Weighted clusters for the spin-1/2 Heisenberg model on a four-coordinated tetragonal net, J = (0.3, 1, 0.4)

Spins 1/2 sit on an infinite four-coordinated tetragonal net. Its 3D cell has four sites (A1 to A4), and A1(1,0,0) is A1 shifted by (1,0,0) cells. Each cell's eight bonds form three symmetry classes:
class 1, J₁ = 0.3: A1–A1(1,0,0), A2–A2(0,1,0), A3–A3(0,1,0), A4–A4(1,0,0) (making chains)
class 2, J₂ = 1: A1–A4, A2–A3 (making dimers)
class 3, J₃ = 0.4: A1–A2, A3–A4(0,0,1) (making dimers)
H = Σ J Sᵢ·Sⱼ counts each bond once, with ħ = 1. Bound the ground-state energy per site, e.

Bounds are rounded outwards (lower ones down, upper ones up). Unless stated otherwise, gaps and percentages come from the printed numbers.

Let c₁, c₂, c₃ be the means of ⟨S·S⟩ over each class. Then e = 0.3 c₁ + 0.5 c₂ + 0.2 c₃. Adding angular momenta shows c₂ + c₃ ≥ −1 on a two-arm star (A1, A2, A4) and c₁ + c₂ ≥ −1 on a two-arm star (A1, A4, A1(1,0,0)). Multiplying by 0.2 and 0.3 and summing gives e ≥ −0.5000.

Any state bounds e from above. These repeat a unit along the given cell vectors, perhaps with commuting or disjoint gates on top, so that interval arithmetic can evaluate them on the infinite lattice.
optimized unit | repeated by | e ≤
eight unentangled spins | (1,1,0) (1,−1,0) (0,0,1) | −0.25 + 10⁻⁶
eight spins with 16 commuting gates exp(−iθSᶻSᶻ), one a bond, in local axes | (1,1,0) (1,−1,0) (0,0,1) | −0.3779
one 16-site cluster | (2,−2,0) (1,1,0) (0,0,1) | −0.3903
one 16-site cluster joined by four 4-site gates | (2,−2,0) (1,1,0) (0,0,1) | −0.3945

For Anderson's cluster bound, spread one cell's total couplings, 1.2 for c₁, 2 for c₂ and 0.8 for c₃, over the matching terms in a cluster, to make an operator W. Averaged over its symmetry copies, ⟨W⟩ = 4e in the ground state, so e ≥ λ/4 for its lowest eigenvalue λ. The weights can be tuned, and other terms added with weights that cancel over equivalent places, since neither changes that average. These are six of 50 clusters tried with tuned weights, each the best trade-off of bound and simplicity in its size range, except V, picked as a weaker contrast:
I, A1 with its four neighbours and one further site: A1, A4, A2, A3, A1(1,0,0), A1(−1,0,0)
II, A1 with its four neighbours and three further sites: A1, A4, A2, A3, A1(1,0,0), A1(−1,0,0), A4(1,0,0), A4(−1,0,0)
III, A1 with its four neighbours and six further sites: A1, A4, A2, A3(0,0,−1), A3, A1(1,0,0), A1(−1,0,0), A4(1,0,0), A4(−1,0,0), A2(0,1,0), A2(0,−1,0)
IV, A1 with its four neighbours and seven further sites: A1, A4, A2, A3(0,0,−1), A3, A1(1,0,0), A1(−1,0,0), A4(1,0,0), A4(−1,0,0), A2(0,0,−1), A2(0,1,0), A2(0,−1,0)
V, an octagon with four of its 16 neighbours: A1, A2, A3, A4(0,0,1), A4(1,0,1), A3(1,0,0), A2(1,0,0), A1(1,0,0), A4, A1(0,0,1), A4(1,0,0), A1(1,0,1)
VI, a class-3 bond with its six neighbours and eight further sites: A1, A2, A3, A4, A3(0,0,−1), A4(0,0,1), A1(0,0,1), A2(0,0,−1), A1(1,0,0), A1(−1,0,0), A2(0,1,0), A2(0,−1,0), A3(0,1,0), A3(0,−1,0), A4(1,0,0), A4(−1,0,0)

The table has certified lower bounds on e, with the number of free weights in brackets. The gap is from a row's best bound to the best trial state's energy, relative to that energy's magnitude, 0.3945.
cluster | sites | bonds by class | equal weights | tuned weights | added pair terms | added four-site terms | gap | seconds
I | 6 | 2+2+1 | −0.4421 | −0.4258 (1) | −0.4258 (2) | none free | 7.9% | <0.1
II | 8 | 4+4+1 | −0.4525 | −0.4234 (3) | −0.4234 (6) | −0.4234 (14) | 7.3% | 0.2
III | 11 | 6+4+2 | −0.4380 | −0.4142 (5) | −0.4113 (15) | −0.4112 (101) | 4.2% | 8
IV | 12 | 6+5+2 | −0.4342 | −0.4132 (6) | −0.4108 (21) | not run | 4.1% | 0.9
V | 12 | 4+6+4 | −0.4545 | −0.4373 (2) | −0.4357 (3) | none free | 10% | 0.6
VI | 16 | 8+8+3 | −0.4395 | −0.4111 (4) | −0.4093 (15) | not run | 3.8% | 23
On VI, tuned weights close 63% of the gap from −0.4395 and added pair terms 4.0%. The 11 sites of III beat the 12 of V by 0.0245.

Number the sites of IV from 1 to 12. Each row's terms share its weight evenly.
for | terms | equal weight | mean in a ground state of that W | tuned weight
c₁ | 1–6, 1–7 | 0.4 | −0.218 | 0.47
c₁ | 2–8, 2–9 | 0.4 | −0.217 | 0.51
c₁ | 3–11, 3–12 | 0.4 | −0.267 | 0.22
c₂ | 1–2 | 0.4 | −0.529 | 1.4
c₂ | 3–5 | 0.4 | −0.561 | 0.36
c₂ | 4–10 | 0.4 | −0.676 | 0.05
c₂ | 6–8, 7–9 | 0.8 | −0.686 | 0.19
c₃ | 1–3 | 0.4 | −0.245 | 0.49
c₃ | 2–4 | 0.4 | −0.256 | 0.31
Equal weights let c₂ be −0.686 on 6–8 but −0.529 on the equivalent 1–2. Tuning gives these two terms the weights 0.095 and 1.4, and both means become −0.647 in a mixture of the tuned W's lowest states. For total Sᶻ = 0, 1, 2, 3, 4, W's lowest levels are −1.6528, −1.6528, −1.6156, −1.5095, −1.3569, and no other sector goes below the least of them. With these rounded weights, interval Cholesky factorization proves W ≥ −1.6528, so e ≥ −0.4132.

That optimum still tells apart operators that the lattice makes equivalent. Added terms equalize the sets (a), (b) and (c) in turn, each the best of up to four tried, using six of the 15 further free weights.
set | added terms | mean just before its turn | weight
(a) | S·S on 1–11, 1–12 | 0.071 | −0.206
(a) | S·S on 3–6, 3–7 | 0.107 | 0.09
(a) | S·S on 4–8, 4–9 | 0.152 | 0.116
(b) | S·S on 6–7 | 0.163 | −0.008
(b) | S·S on 8–9 | 0.163 | −0.009
(b) | S·S on 11–12 | 0.250 | 0.017
(c) | S·S on 1–8, 1–9 | 0.154 | −0.156
(c) | S·S on 2–6, 2–7 | 0.154 | 0.018
(c) | S·S on 5–11, 5–12 | 0.159 | 0.138
The nine earlier weights are now 0.526, 0.488, 0.186, 1.604, 0.189, 0.034, 0.173, 0.437, 0.363. With this rounding, W ≥ −1.6434, so e ≥ −0.4109, a gain of 0.0023. With unrounded weights, the three steps bring 77%, 18% and 5% of the gain. The table's −0.4108 comes from a separate certificate, with all 21 free weights tuned to seven decimals.

The best lower bound is the table's entry for VI with added pair terms, whose certificate isn't printed. So −0.4093 ≤ e ≤ −0.3945, which is 0.1445 to 0.1593 below the unentangled state's −0.25. Quantum Monte Carlo on 1600 sites at temperature 1/40 gives an uncertified −0.4022 ± 0.0001, 48% of the way from the lower bound to the upper.
uncertified mean | optimum of cluster VI | best trial state | difference × coefficient in e
c₁ | −0.1792 | −0.1082 | 0.0213
c₂ | −0.6552 | −0.6996 | −0.0222
c₃ | −0.1395 | −0.0615 | 0.0156
The last column adds up to 0.0147, which differs from cluster VI's gap of 0.0148 owing to rounding.

Retuning cluster IV, without added terms, at other values of J₁ gives these bounds, beside its uncertified means:
J₁ | e ≥ | c₁ | c₂ | c₃
−0.3 | −0.4061 | 0.13 | −0.67 | −0.16
−0.1 | −0.3876 | 0.06 | −0.72 | −0.12
0.1 | −0.3879 | −0.06 | −0.72 | −0.12
0.5 | −0.4619 | −0.29 | −0.55 | −0.19
0.7 | −0.5274 | −0.36 | −0.48 | −0.19
1.1 | −0.6856 | −0.42 | −0.37 | −0.17
Used as a trial state at another J₁, the original ground state has energy e + (c₁)(J₁ − 0.3), which can't be below that row's bound. Since e ≤ −0.3945, J₁ = 0.7 gives c₁ ≥ (−0.5274 + 0.3945)/0.4 ≥ −0.333 and J₁ = 0.1 gives c₁ ≤ (−0.3879 + 0.3945)/(−0.2) ≤ −0.033.